Relaxation rate of a birth–death process with cooperatively repressed production

A count n = 0, 1, 2, … rises by one at rate b(n) = n + 100/(n² + 1) (division + cooperatively repressed production) and falls by one at rate d(n) = 0.1n(n + 6) (recombination with an excess partner). Bound the generator's gap Δ, with no cut-off on n.

Bounds are rounded outwards (lower ones down, upper ones up), and the constant B in Hardy's inequality is rounded up. Percentages come from the printed bounds.

For any observable f, the differences f(n+1) − f(n) decay under a tridiagonal matrix whose row n is −d(n), a(n) = b(n) + d(n+1), −b(n+1). Constants drop out, so its lowest level is Δ. A positive trial vector with successive ratios v(n) gives Chen's Barta-type bound Δ ≥ inf κ(n), κ = a(n) − d(n)/v(n−1) − b(n+1)v(n).
With v = 1, κ = (2n⁵ + n⁴ − 5n² + 1998n + 994)/[10(n² + 1)(n² + 2n + 2)], and runs 49.7, 29.9, 10.1, 751/170, 2.54, 1.84, 593/370, 203/130, 1.62, 1.73, …. Its least value is at n = 7, so Δ ≥ 203/130.

From π(n+1)/π(n) = b(n)/d(n+1), the equilibrium π runs 6.9×10⁻⁷, 0.000098, 0.0031, 0.026, 0.083, 0.149, 0.183, 0.175, 0.141, 0.099, 0.064, 0.037, 0.020, 0.010, 0.0051, 0.0023, …, with median 7. Hardy's inequality gives Δ ≥ 1/(4B), where B is the largest product of a tail's probability and the resistance Σ1/(πb) between it and the median. From the unrounded π, the largest on each side are 0.2607 × 1.386 for n ≤ 5 and 0.1409 × 2.364 for n ≥ 10. So Δ ≥ 1/(4 × 0.362) ≥ 0.690.

To force κ ≥ x, take p(n) = b(n+1)v(n) from the pivots p(n) = a(n) − x − b(n)d(n)/p(n−1). Long values of b, d and a are shown to five digits, but used unrounded:
n | b | d | a | p at x = 1.85, rounded down | at 1.87, up
0 | 100 | 0 | 100.7 | 98.85 | 98.83
1 | 51 | 0.7 | 52.6 | 50.38 | 50.37
2 | 22 | 1.6 | 24.7 | 22.15 | 22.14
3 | 13 | 2.7 | 17 | 13.56 | 13.55
4 | 168/17 | 4 | 523/34 | 10.61 | 10.6
5 | 115/13 | 5.5 | 1043/65 | 9.61 | 9.587
6 | 322/37 | 7.2 | 6587/370 | 9.432 | 9.397
7 | 9 | 9.1 | 20.2 | 9.666 | 9.615
8 | 124/13 | 11.2 | 599/26 | 10.13 | 10.06
9 | 419/41 | 13.5 | 1075/41 | 10.75 | 10.64
10 | 1110/101 | 16 | 29.690 | 11.48 | 11.3
11 | 721/61 | 18.7 | 33.420 | 12.31 | 11.99
12 | 368/29 | 21.6 | 37.390 | 13.27 | 12.66
13 | 231/17 | 24.7 | 707/17 | 14.44 | 13.21
14 | 2858/197 | 28 | 46.008 | 16.02 | 13.39
15 | 1745/113 | 31.5 | 50.642 | – | 12.45
16 | 4212/257 | 35.2 | 55.489 | – | 7.283
17 | 503/29 | 39.1 | 8779/145 | – | −34.44
As p(14) ≥ b(15), continue with v = 1. Then κ(15 + j) − 1.85 ≥ (4j⁵ + 265j⁴ + 6826j³ + 84299j² + 490342j + 1049394)/[20(j² + 32j + 257)(j² + 30j + 226)] ≥ 0, so Δ ≥ 1.85. The pivot −34.44 shows that a finite block has a level at or below 1.87, so Δ ≤ 1.87.

The same two tests, with x optimized:
pivots kept | tail v | Δ ≥ | Δ ≤ | width over the best upper bound | seconds
3 | 1 | 1.56 | 23.5 | 1179% | 0.2
7 | 1 | 1.56 | 4.53 | 160% | 0.2
10 | 1 | 1.815 | 2.55 | 39% | 0.2
14 | 1 | 1.8515 | 1.941 | 4.8% | 0.2
17 | 1 | 1.8604 | 1.8707 | 0.55% | 0.2
21 | 1 | 1.86146 | 1.86174 | 0.015% | 0.2
24 | 1 | 1.86148 | 1.86150 | 0.0011% | 0.2

So 1.86148 ≤ Δ ≤ 1.86150, a width of 0.0011% of the upper bound. Hardy reaches 37% of that bound, and v = 1 reaches 84%. The test function n has ⟨b⟩/Var n ≈ 9.75/5.17, about 1.01 times that bound (uncertified).